The monomer–dimer gas on the rutile net with two types of bond

The infinite rutile net has sites A to F in each cell (r₁,r₂,r₃). With a bare letter meaning cell 0, the bonds of type 1 are the translates of A–B(1,0,0), A–C(0,−1,0), A–D, A–D(0,0,−1), A–E, A–E(0,0,−1), B–F, B–F(0,0,−1), C–F and C–F(0,0,−1); those of type 2 are the translates of D–F(1,−1,0) and E–F. Dimers cover bonds, no two sharing a site, with activity 3z on type 1 and z on type 2, where z = 1. Bound the pressure p = lim (ln Z)/N per site.

Bounds are rounded outwards (lower ones down, upper ones up). Gaps and percentages come from the printed numbers.

By Heilmann–Lieb the matching polynomial's roots are real, with squares x ≤ 4×15 = 60, as a path continues along bonds of total weight at most 15. So p is the mean of g(x) = ½ ln(1 + x), whose derivatives alternate in sign. By Godsil, ⟨xᵏ⟩ counts closed walks of length 2k on the tree of self-avoiding paths, each outward step weighted by its activity over z.

From A, the paths of 1, 2, … steps weigh 18, 84, 1092, 5580, 71280, and the closed walks of 2, 4, … steps 18, 18² + 2×3×6 + 4×3×4 = 408, 18³ + 2×18×84 + 2×3×6² + 4×3×4² + 1092 = 10356, then 280128 and 7892160.
From B or C, the paths of 1, 2, … steps weigh 9, 111, 594, 7812, 37800, and the closed walks of 2, 4, … steps 9, 9² + 3×15 + 2×3×11 = 192, 9³ + 2×9×111 + 3×15² + 2×3×11² + 594 = 4722, then 125616 and 3509088.
From D or E, the paths of 1, 2, … steps weigh 7, 103, 510, 6372, 33372, and the closed walks of 2, 4, … steps 7, 7² + 2×3×15 + 13 = 152, 7³ + 2×7×103 + 2×3×15² + 13² + 510 = 3814, then 102992 and 2905048.
From F, the paths of 1, 2, … steps weigh 14, 84, 1116, 5292, 71064, and the closed walks of 2, 4, … steps 14, 14² + 4×3×6 + 2×6 = 280, 14³ + 2×14×84 + 4×3×6² + 2×6² + 1116 = 6716, then 177088 and 4936112.
With two rings of 4 bonds per cell, of total weight 162, the mean first departs from that on the tree of all non-reversing paths at k = 4: 457864/3 − 8×162/6 = 457216/3.

For k = 0, 1, …, the moments mₖ = ⟨xᵏ⟩ begin 1, 32/3, 688/3, 17072/3, 457216/3, 12828272/3, 371413360/3, 11000427680/3. The means of (60 − x)xᵏ begin 148/3, 1232/3, 24208/3, 567104/3, 14604688/3, 398282960/3.

A Gauss, Radau or Lobatto rule replaces the spectrum by a few weighted nodes with the same moments up to order K, fixing none, one or both ends of x's range as nodes. The others are the roots of a polynomial that is orthogonal under the weight which vanishes at those ends. The rule integrates a Hermite interpolant of g, whose remainder has one sign, so rules with a node at 0 give lower bounds and the others upper bounds.
K = 1: Lobatto gives (37/45) g(0) + (8/45) g(60), so p ≥ 0.365.
   Gauss gives g(32/3), so p ≤ 1.229.
K = 2: Radau gives (65/129) g(0) + (64/129) g(43/2), so p ≥ 0.772.
   Radau gives 0.9547 g(308/37) + (65/1434) g(60) ≈ 1.066 + 0.093, so p ≤ 1.159.
K = 3: Lobatto gives (717/1513) g(0) + 0.51795 g(1513/77) + (76/9321) g(60) ≈ 0 + 0.7841 + 0.0168, so p ≥ 0.800.
   Gauss, from the roots of 13x² − 365x + 912, gives 0.64964 g(2.7724) + 0.3504 g(25.30) ≈ 0.4313 + 0.5728, so p ≤ 1.005.
K = 4: Radau, from the roots of 95x² − 3757x + 30093, gives 0.3923 g(0) + 0.3822 g(11.16) + 0.2255 g(28.39) ≈ 0 + 0.477 + 0.381, so p ≥ 0.858.
   Radau, from the roots of 1195x² − 31312x + 65188, gives 0.6160 g(2.280) + 0.3819 g(23.92) + 0.002108 g(60) ≈ 0.3659 + 0.6140 + 0.0043, so p ≤ 0.985.
K = 5: Lobatto, from the roots of 48891x² − 1850921x + 13864297, gives 0.3827 g(0) + 0.36814 g(10.284) + 0.2488 g(27.57) + 0.0003448 g(60) ≈ 0 + 0.4461 + 0.4170 + 0.0007, so p ≥ 0.863.
   Gauss, from the roots of 11805x³ − 536575x² + 5696927x − 4891008, gives 0.4884 g(0.9400) + 0.3355 g(14.87) + 0.1761 g(29.65) ≈ 0.162 + 0.464 + 0.301, so p ≤ 0.927.

Gaps are relative to the last row's midpoint, p ≈ 0.883, and K = 9 is skipped.
K | p ≥ | p ≤ | gap/p
6 | 0.875 | 0.920 | 5.1%
7 | 0.877 | 0.897 | 2.3%
8 | 0.879 | 0.894 | 1.7%
10 | 0.8808 | 0.8849 | 0.46%
These rules and 10 exact moments took 0.5 s. The Mayer series begins 16/3 − 172/3 + 8536/9 − 57152/3 ≈ −18154, with growing terms. Over a range of z, K = 8 gives:
z | p ≥ | p ≤
1/4 | 0.49469 | 0.49534
1/2 | 0.6777 | 0.6814
1 | 0.879 | 0.894
2 | 1.093 | 1.132
4 | 1.314 | 1.397
10 | 1.612 | 1.786

The covered share of the sites is ρ = ⟨zx/(1 + zx)⟩. Its derivatives in x alternate too, and the rules without the top node are Padé approximants. These are the first few.
ρ ≤ 32z/(3 + 32z) ≤ 0.9143
ρ ≥ 64z/(6 + 129z) ≥ 0.4740
ρ ≤ (416z + 2736z²)/(39 + 1095z + 2736z²) ≤ 0.8145
ρ ≥ (3040z + 54864z²)/(285 + 11271z + 90279z²) ≥ 0.5686
ρ ≤ (377760z + 9048560z² + 14673024z³)/(35415 + 1609725z + 17090781z² + 14673024z³) ≤ 0.7214
K = 10 gives 0.605 ≤ ρ ≤ 0.622. The Bethe approximation, which ignores rings, gives p ≈ 0.8804, and that lies 0.045% of p below the lower bound.